Boundary terms in a cluster bound for the symmetric periodic Anderson model on the chain at n = 2

Spin-½ electrons move on an infinite one-dimensional lattice. Each site i also has a second orbital, labelled i′. The bonds are j–(j+1). Each site has two bonds.

  H = −Σ_bonds t T_ij + Σ_sites [(U₂/2) q_i′² − v T_ii′],

with T_ij = Σ_σ (c†_iσ c_jσ + h.c.) and q_i = n_i − 1. Here t = 1, U₂ = 8 and v = 2. There are n = 2 electrons per site, and e is the ground-state energy per site.

Take 3 consecutive sites, numbered 1 to 3. Which equalities between the means of equivalent operators raise its lower bound on e most, once the weights of H's own terms are optimized?

Bounds are rounded outwards (lower ones down, upper ones up). Gaps and percentages come from the printed numbers.

Averaging a ground state over the lattice's symmetries keeps its energy and gives equivalent terms equal means. So if a cluster operator h has the same total coefficient, for each type of term, as one cell of H, then e = ⟨h⟩, which is at least the lowest level λ of h over all sectors of particle number and Sᶻ. Particle–hole symmetry makes a chemical potential unnecessary. A cluster's means refer to the lowest state of h, or to a mixture if there are several. The cluster has the bonds 12 23. Equal weights give
  h = −(2/3)(T_11′ + T_22′ + T_33′) − 0.5(T_12 + T_23) + (4/3)(q_1′² + q_2′² + q_3′²),
and e ≥ −2.91122. The largest sector has 400 states. Some of the means that should agree are (uncertified)
  q_1′² 0.247, q_2′² 0.216;
  T_11′ 1.574, T_22′ 1.366.
The optimized weights round to
  h = −0.06(T_11′ + T_33′)/2 − 1.94 T_22′ − (T_12 + T_23)/2 + 0.11(q_1′² + q_3′²)/2 + 3.89 q_2′².
With 0, 1, 2, … electrons the lowest levels are about 4.00, −0.71, −2.55, −2.64, −2.71, −2.761, −2.785, −2.761, −2.71, −2.64, −2.55, −0.71, 4.00. The proved minimum gives e ≥ −2.78480. A separate certificate, not shown, has less rounded coefficients, and its own minimum over all particle numbers gives −2.78471.

Upper bounds come from trial states. Uncorrelated sites, filled at random so as to minimize just the on-site terms, have energy about −2.47214. A Hartree–Fock state in a doubled cell (local spins up to 0.34 per orbital, hardly any net spin) gives e ≤ −2.38821. Matrix-product states of bond dimension 16 and 40 give e ≤ −2.76244 and −2.76296. A gap is the distance from a lower bound to −2.76296, relative to the energy −2.47214 + 2.76296 = 0.29082 gained over the uncorrelated sites.

If operators F and G are equivalent in the lattice, a multiple of F − G may be added to h, and the best one forces ⟨F⟩ = ⟨G⟩. Below, operators are averaged over the permutations generated by (1 3). We write S_i for the spin at i, X_ij = Σ_σ (c†_iσ c_jσ + h.c.)(n_i,−σ − ½), Y_ij = Σ_σ (c†_iσ c_jσ + h.c.)(n_i,−σ − n_j,−σ)² and R_kij = c†_k↑ c†_k↓ (c_i↓ c_j↑ + c_j↓ c_i↑) + h.c. For the five types of operator whose means disagree most, among simple ones on up to three orbitals, imposing just the most violated relation gives
  q_2² T_11′ − q_1² T_22′, with mean 0.109: e ≥ −2.77969;
  q_2² − q_1², with mean 0.057: e ≥ −2.77977;
  Y_11′ − Y_22′, with mean 0.049: e ≥ −2.78082;
  q_1² S_2·S_2′ − q_2² S_1·S_1′, with mean 0.041: e ≥ −2.77934;
  X_12′ − X_21′, with mean 0.039: e ≥ −2.78166.
Each step below makes such trials and keeps the best, reoptimizing all coefficients.
step | F | G | ⟨F⟩, ⟨G⟩ before | both after | lower bound | its rise as a share of the starting gap
1 | q_1² S_2·S_2′ | q_2² S_1·S_1′ | −0.107, −0.148 | −0.141 | −2.77934 | 25%
2 | X_2′1 | X_1′2 | 0.056, 0.035 | 0.053 | −2.77689 | 11%
3 | Y_11′ | Y_22′ | 1.485, 1.448 | 1.455 | −2.77466 | 10%
4 | R_11′2 | R_212′ | 0.248, 0.239 | 0.241 | −2.77367 | 4.6%
5 | q_2² S_1·S_2′ | q_1² S_1′·S_2 | −0.005, −0.009 | −0.007 | −2.77271 | 4.4%
6 | R_1′12′ | R_2′1′2 | −0.082, −0.086 | −0.087 | −2.77253 | 0.8%
7 | X_21′ | X_12′ | 0.088, 0.082 | 0.088 | −2.77243 | 0.5%

At step 2 the largest mismatch, 0.023 between Y_11′ and Y_22′, would have gained 0.00125, against 0.00245 for the one kept.

Optimizing the weights of H's terms imposes 2 relations and gives −2.78471. Whole families (on any orbitals, primed or not), with P_ij = c†_i↑ c†_i↓ c_j↓ c_j↑ + h.c. and S_ij = ½ c†_i σ c_j + h.c. (σ being the Pauli matrices), add to that:
family | more relations | lower bound | share of that gap closed
+ q_k² S_i·S_j | 6 | −2.77449 | 47%
+ X_ij | 2 | −2.77599 | 40%
+ q_k² T_ij | 4 | −2.77635 | 38%
+ S_i·S_j | 2 | −2.77755 | 33%
+ q_i² q_j² | 2 | −2.77902 | 26%
+ q_i² | 1 | −2.77977 | 23%
+ Y_ij | 1 | −2.78082 | 18%
+ S_k·S_ij | 2 | −2.78088 | 18%
+ P_ij | 2 | −2.78411 | 2.8%
+ q_i q_j | 2 | −2.78428 | 2.0%
+ R_kij | 2 | −2.78448 | 1.1%
+ q_k T_ij | 2 | −2.78450 | 1.0%
+ the families on up to two orbitals together | 12 | −2.77269 | 55%
+ the families on up to three orbitals together | 28 | −2.77213 | 58%
The first eight families' largest mismatches at the optimized weights are q_1² S_2·S_2′ −0.107 against q_2² S_1·S_1′ −0.148; X_12′ 0.119 against X_21′ 0.080; q_2² T_11′ 0.533 against q_1² T_22′ 0.424; S_2·S_2′ −0.435 against S_1·S_1′ −0.464; q_1′² q_2² 0.087 against q_1² q_2′² 0.069; q_2² 0.361 against q_1² 0.304; Y_11′ 1.482 against Y_22′ 1.433; S_1′·S_12′ 0.252 against S_2′·S_1′2 0.222.
The last row took 0.7 s from a warm start, and the seven chosen relations reach 98% of its gain over their starting point.

The gap 0.00917 of the best bound splits among the terms of H by the difference of their uncertified means:
term | coefficient per site | mean in the bound | in the best trial state | part of the gap
q_i′² | 4 | 0.2482 | 0.2521 | 0.0156
T_ii′ | −2 | 1.5781 | 1.6010 | −0.0458
T_ij | −1 | 0.6087 | 0.5693 | 0.0394

Result: −2.77213 ≤ e ≤ −2.76296, a gap of 3.2%. The lower bound comes from adding the families on up to three orbitals together, by a separate certificate that is not shown.